The lowest P° level of four bosons on a centre of charge 15, from its neighbours in Z

Four identical spinless bosons of unit mass and charge −1 move around a fixed charge Z = 15. In the continuum and in atomic units, H = Σᵢ(pᵢ²/2 − 15/rᵢ) + Σᵢ<ⱼ 1/rᵢⱼ. The sector P° has L = 1 and odd parity, with multiplets at E₁ ≤ E₂ ≤ …. Separate calculations give lower bounds on E₁ for two other values of the attracting charge Z, and for each a trial state with kinetic energy at most T, ⟨Σ1/rᵢ⟩ at least A and repulsion at most B:
Z | E₁ ≥ | T | A | B
10 | −138.0623 | 138.0615 | 29.8493 | 22.3704
18 | −480.8425 | 480.8409 | 55.8464 | 43.5542
What do these prove about E₁ at Z = 15, with no new integrals?

Bounds are rounded outwards (lower ones down, upper ones up), with square roots rounded up and E₁/Z² down. Gaps come from the printed bounds.

E₁ is a minimum over states, so each row gives an upper bound T − 15A + B. Shrinking all lengths by s makes that s²T − s(15A − B), whose least value is −(15A − B)²/(4T).
From Z = 10: 15A − B = 425.3691, so E₁ ≤ −287.3076 as it stands, and E₁ ≤ −327.6417 at s ≈ 1.5405.
From Z = 18: 15A − B = 794.1418, so E₁ ≤ −313.3009 as it stands, and E₁ ≤ −327.8949 at s ≈ 0.8258.

Without repulsion the sector begins with 1s³2p at −365.625, so E₁ ≥ −(13/8)Z² ≥ −365.625. Gaps below are measured from −327.8949, relative to the 37.7301 between these two.

1. In lengths 1/Z, H/Z² has a unit attracting charge and a positive repulsion of strength 1/Z. So E₁/Z² can only rise as Z falls, and E₁ ≥ (5/6)² × (−480.8425) ≥ −333.9185, a gap of 16%.
2. A minimum of linear functions of Z is concave, and lies above its chords. As 15 = (3/8)·10 + (5/8)·18, E₁ ≥ (3/8)(−138.0623) + (5/8)(−480.8425) ≥ −352.3000, a gap of 65%. Even −(13/8)Z² alone would lose (13/8) × 5 × 3 = 24.4 to this chord, against the 24.4 lost here.
3. Likewise E₁/Z² is concave in 1/Z. As 1/15 = (1/4)/10 + (3/4)/18, E₁ ≥ 225[(1/4)(−1.3806230) + (3/4)(−1.4840818)] ≥ −328.0989, a gap of 0.54%.
4. By the dilation above, √(−E₁) is a maximum of the linear functions (ZA − B)/(2√T), so it's convex in Z. Then √(−E₁) ≤ (3/8) × 11.749992 + (5/8) × 21.928122, and E₁ ≥ −328.0201, a gap of 0.33%.
5. Its slope never exceeds the limit √(13/8), so Z = 10 alone gives √(−E₁) ≤ 11.749992 + 5 × 1.274755, and E₁ ≥ −328.4710, a gap of 1.5%.

Thus −328.0201 ≤ E₁ ≤ −327.8949, by step 4. Uncertified, an interpolation of separate variational energies at Z = 4, 6, 10 and 18 gives E₁ ≈ −327.9259, and step 4 with those energies as inputs gives −328.0187. So of the gap of 0.1252, about 0.0310 is in the borrowed trial state, 0.0928 in the chord and 0.0014 in the given lower bounds.